Hydrogen in a spherical cavity with a screening cloud and a Neumann wall: local-energy bounds

In atomic units, H = −½∇² − 1/r + 3 − 4r² acts in the 3D continuum region r < 0.5, with ∂ψ/∂r = 0 at r = 0.5. The terms after the first two are the potential of a uniform cloud of charge −1 that fills the ball. Bound E, the second level with ℓ = 0, from both sides. Levels are counted within that sector.

Bounds are rounded outwards (lower ones down, upper ones up). Gaps come from the printed numbers.

Put r = ½x and write the radial function as f(x). On 0 < x < 1,
  Hf = [−2x f″ − 4f′ − (2 − 3x + x³)f]/x.
The boundary condition is f′(1) = 0. Any such f with one simple node and a bounded local energy e = Hf/f is the second eigenfunction of H − e, with eigenvalue 0, so E lies between the extremes of e. The node is put at x = 20/29. For e to stay finite, f needs f′(0) = −½f(0) (the cusp) and f″(20/29) = −(29/10)f′(20/29).

The simplest choice is f = 8896000 − 4448000x − 33698880x² + 38751308x³ − 11102041x⁴ = (20 − 29x)(444800 + 422560x − 1072232x² + 382829x³). Then e = (21998528 − 11901016x − 4427154x² + 725927x³ + 1072232x⁴ − 382829x⁵)/(444800 + 422560x − 1072232x² + 382829x³), which is least near x = 0.61 and greatest at x = 0, so 34.2 ≤ E ≤ 49.5.

Degree 5 allows:
  f = (20 − 29x)(2400 + 2280x − 2366x² − 4103x³ + 2842x⁴) = 48000 − 24000x − 113440x² − 13446x³ + 175827x⁴ − 82418x⁵,
  f′ = −24000 − 226880x − 40338x² + 703308x³ − 412090x⁴,
  f″ = −226880 − 80676x + 2109924x² − 1648360x³,
  x·Hf = 1553280x + 477584x² − 7394508x³ + 4577088x⁴ + 805757x⁵ − 233808x⁶ − 175827x⁷ + 82418x⁸,
  e = (77664 + 136492x − 171812x² − 20273x³ + 10892x⁴ + 4103x⁵ − 2842x⁶)/(2400 + 2280x − 2366x² − 4103x³ + 2842x⁴).
Expand both polynomials in x^j(1 − x)^(6 − j):
j | numerator | denominator | ratio
0 | 77664 | 2400 | 32.4
1 | 602476 | 16680 | 36.1
2 | 1675608 | 45034 | 37.2
3 | 2210679 | 57233 | 38.6
4 | 1449081 | 35137 | 41.2
5 | 426264 | 9711 | 43.9
6 | 34224 | 1053 | 32.5
The denominators are positive, so f has no other zero and e is a weighted mean of the ratios. Rows 0 and 5, rounded outwards, prove 32.3 ≤ E ≤ 43.9. Subdivision sharpens that to 32.3 ≤ E ≤ 40.5, with e least at x = 0.

Degree 7 does better:
  f = (20 − 29x)(3600 + 3420x − 5029x² − 4070x³ + 3592x⁴ + 635x⁵ − 609x⁶) = 72000 − 36000x − 199760x² + 64441x³ + 189870x⁴ − 91468x⁵ − 30595x⁶ + 17661x⁷,
  f′ = −36000 − 399520x + 193323x² + 759480x³ − 457340x⁴ − 183570x⁵ + 123627x⁶,
  f″ = −399520 + 386646x + 2278440x² − 1829360x³ − 917850x⁴ + 741762x⁵,
  x·Hf = 2685120x − 1255064x² − 8394962x³ + 5337663x⁴ + 3522286x⁵ − 2255687x⁶ − 316977x⁷ + 144451x⁸ + 30595x⁹ − 17661x¹⁰,
  e = (134256 + 131918x − 228467x² − 64394x³ + 82743x⁴ + 7193x⁵ − 5419x⁶ − 635x⁷ + 609x⁸)/(3600 + 3420x − 5029x² − 4070x³ + 3592x⁴ + 635x⁵ − 609x⁶).
Expand both polynomials in x^j(1 − x)^(8 − j):
j | numerator | denominator | ratio
0 | 134256 | 3600 | 37.293
1 | 1205966 | 32220 | 37.429
2 | 4454127 | 119711 | 37.207
3 | 8853418 | 239176 | 37.016
4 | 10348818 | 279507 | 37.025
5 | 7260351 | 195023 | 37.228
6 | 2971119 | 79333 | 37.451
7 | 645780 | 17271 | 37.391
8 | 57804 | 1539 | 37.559
Rows 3 and 8, rounded outwards, prove 37.016 ≤ E ≤ 37.560. Subdivision sharpens that to 37.135 ≤ E ≤ 37.560, with e least near x = 0.44.

The next level in the sector is Δ ≈ 78.0 higher. Polynomials that share a numerical solution's node, near x = 0.6890, are fitted to flatten e about its energy. Checked exactly, they give:
degree | lower | upper | gap/Δ | seconds
6 | 37.00 | 37.52 | 0.0067 | 0.009
8 | 37.2595 | 37.2685 | 1.2e-4 | 0.02
10 | 37.264091 | 37.264185 | 1.2e-6 | 0.03
12 | 37.26413847 | 37.26413909 | 7.9e-9 | 0.04

At E ≈ 37.26 the eigenfunction's series begins 1 − 0.5x − 2.77x² + 0.945x³ + 2.30x⁴ − 0.608x⁵, and f/72000 begins 1 − 0.5x − 2.77x² + 0.895x³ + 2.64x⁴ − 1.27x⁵. The printed f of degree 7 has ⟨r⟩ ≈ 0.2483, against 0.2488 for the eigenfunction (both uncertified). Its bounds are 0.0054 Δ apart, while its mean energy is only 3.3e-6 Δ below E (from unrounded values). With the node held at 20/29, the fit of degree 12 gives only 37.16 ≤ E ≤ 37.54, a gap of 0.0049 Δ.

Local-energy bounds on the lowest level at four values of ℓ:
ℓ | lower | upper
0 | −0.640 | −0.639
1 | 8.366 | 8.367
2 | 22.146 | 22.147
3 | 40.613 | 40.614
So E lies above the lowest levels of ℓ = 0, 1 and 2, and below every level of ℓ = 3.